Free energy of a mixed-spin Heisenberg cluster on a ring of 8

Quantum spins a, c, e, g of size 1/2 and b, d, f, h of size 1 have H = ΣJ S·S′ = a·b + c·d + e·f + g·h − (a·h + b·c + d·e + f·g). With ħ and Boltzmann's constant 1, bound F = −T ln Z at T = 1.

Bounds are rounded outwards (lower ones down, upper ones up), and the gaps between them come from the printed numbers.

There are 2⁴ × 3⁴ = 1296 states. With X = S(S + 1) = 3/4 and 2, the means mₙ of Hⁿ over them are m₁ = 0, m₂ = ΣJ²XX′/3 = (4×(3/4)×2 + 4×(3/4)×2)/3 = 4 and, with no triangles, m₃ = −ΣJ³XX′/6 = −(4×(3/4)×2 − 4×(3/4)×2)/6 = 0. Exact integer traces give the next ones as 124/3, 0, 1843/3, 0.

Adding angular momenta, a·b ≥ −1, −a·h ≥ −1/2, −b·c ≥ −1/2, c·d ≥ −1, −d·e ≥ −1/2, e·f ≥ −1, −f·g ≥ −1/2 and g·h ≥ −1, so H ≥ −6. Likewise a·b ≤ 1/2, −a·h ≤ 1, −b·c ≤ 1, c·d ≤ 1/2, −d·e ≤ 1, e·f ≤ 1/2, −f·g ≤ 1 and g·h ≤ 1/2, so H ≤ 6.

Z/1296 is the mean over the spectrum of φ(x) = exp(−x), whose derivatives alternate in sign. A Gauss, Radau or Lobatto rule replaces the spectrum by a few weighted nodes with the same first K moments. It fixes none, one or both of those two ends as nodes, and the others are the roots of an orthogonal polynomial. By Hermite's remainder it overestimates Z if it has a node at −6, and otherwise underestimates it.
K = 2: Radau gives (1/10) φ(−6) + (9/10) φ(2/3) ≈ 40.34 + 0.46, so F ≥ −10.876.
   Radau gives (9/10) φ(−2/3) + (1/10) φ(6) ≈ 1.753 + 0.0002, so F ≤ −7.728.
K = 3: Lobatto gives (1/18) φ(−6) + (8/9) φ(0) + (1/18) φ(6) ≈ 22.41 + 0.89 + 0.0001, so F ≥ −10.316.
   Gauss, from the roots of x² − 4, gives (1/2) φ(−2) + (1/2) φ(2) ≈ 3.695 + 0.068, so F ≤ −8.492.
K = 4: Radau, from the roots of 48x² − 57x − 154, gives (19/958) φ(−6) + 0.6128 φ(−1.293) + 0.3674 φ(2.481) ≈ 8.00 + 2.23 + 0.03, so F ≥ −9.496.
   Radau, from the roots of 48x² + 57x − 154, gives 0.36741 φ(−2.4808) + 0.6128 φ(1.293) + (19/958) φ(6) ≈ 4.391 + 0.168 + 5×10⁻⁵, so F ≤ −8.684.
K = 5: Lobatto, from the roots of 24x² − 77, gives (19/1574) φ(−6) + 0.48793 φ(−√462/12) + 0.4879 φ(√462/12) + (19/1574) φ(6) ≈ 4.8699 + 2.9259 + 0.0814 + 3×10⁻⁵, so F ≥ −9.232.
   Gauss, from the roots of 3x³ − 31x, gives 0.19355 φ(−√93/3) + (19/31) φ(0) + 0.1935 φ(√93/3) ≈ 4.818 + 0.613 + 0.008, so F ≤ −8.860.
K = 6: Radau, from the roots of x³ − 1.53566x² − 8.50974x + 4.92690, gives 0.005647 φ(−6) + 0.29527 φ(−2.5532) + 0.5634 φ(0.5444) + 0.1357 φ(3.544) ≈ 2.278 + 3.794 + 0.327 + 0.004, so F ≥ −9.024.
   Radau, from the roots of x³ + 1.5357x² − 8.5097x − 4.9269, gives 0.13572 φ(−3.5444) + 0.5634 φ(−0.5444) + 0.29527 φ(2.553) + 0.0056467 φ(6) ≈ 4.698 + 0.971 + 0.023 + 1×10⁻⁵, so F ≤ −8.906.

Twenty traces took 1 s. Gaps are relative to −T ln 1296 − F, which is 1.78 at the last row's midpoint, and some odd K are skipped.
K | F ≥ | F ≤ | gap
6 | −9.024 | −8.906 | 6.6%
7 | −8.977 | −8.935 | 2.4%
8 | −8.954 | −8.942 | 0.67%
9 | −8.9492 | −8.9460 | 0.18%
10 | −8.94728 | −8.94659 | 0.039%
12 | −8.946881 | −8.946850 | 0.0017%
14 | −8.94686305 | −8.94686211 | 5.3×10⁻⁵%
For the lower bound at K = 6, the floor −5.35 from a certified diagonalization gives −8.994.

The susceptibility has χT = tr M²e^(−H/T)/Z, with M = ΣSᶻ. The same rules bound that trace, on the spectrum weighted by M², and it is divided by the opposite bound on Z. The mean of M² over all states is ΣX/3 = 11/3, that of M²H is (2/9)ΣJXX′ = 0, and higher powers of H give 98/9, 0, 776/9, 0. With K = 12:
T | F ≥ | F ≤ | χT ≥ | χT ≤
4 | −29.164 | −29.163 | 3.552 | 3.553
2 | −15.302 | −15.301 | 3.252 | 3.253
1 | −8.947 | −8.946 | 2.453 | 2.454
1/2 | −6.454 | −6.444 | 1.29 | 1.35
1/4 | −5.83 | −5.58 | 0.23 | 2.26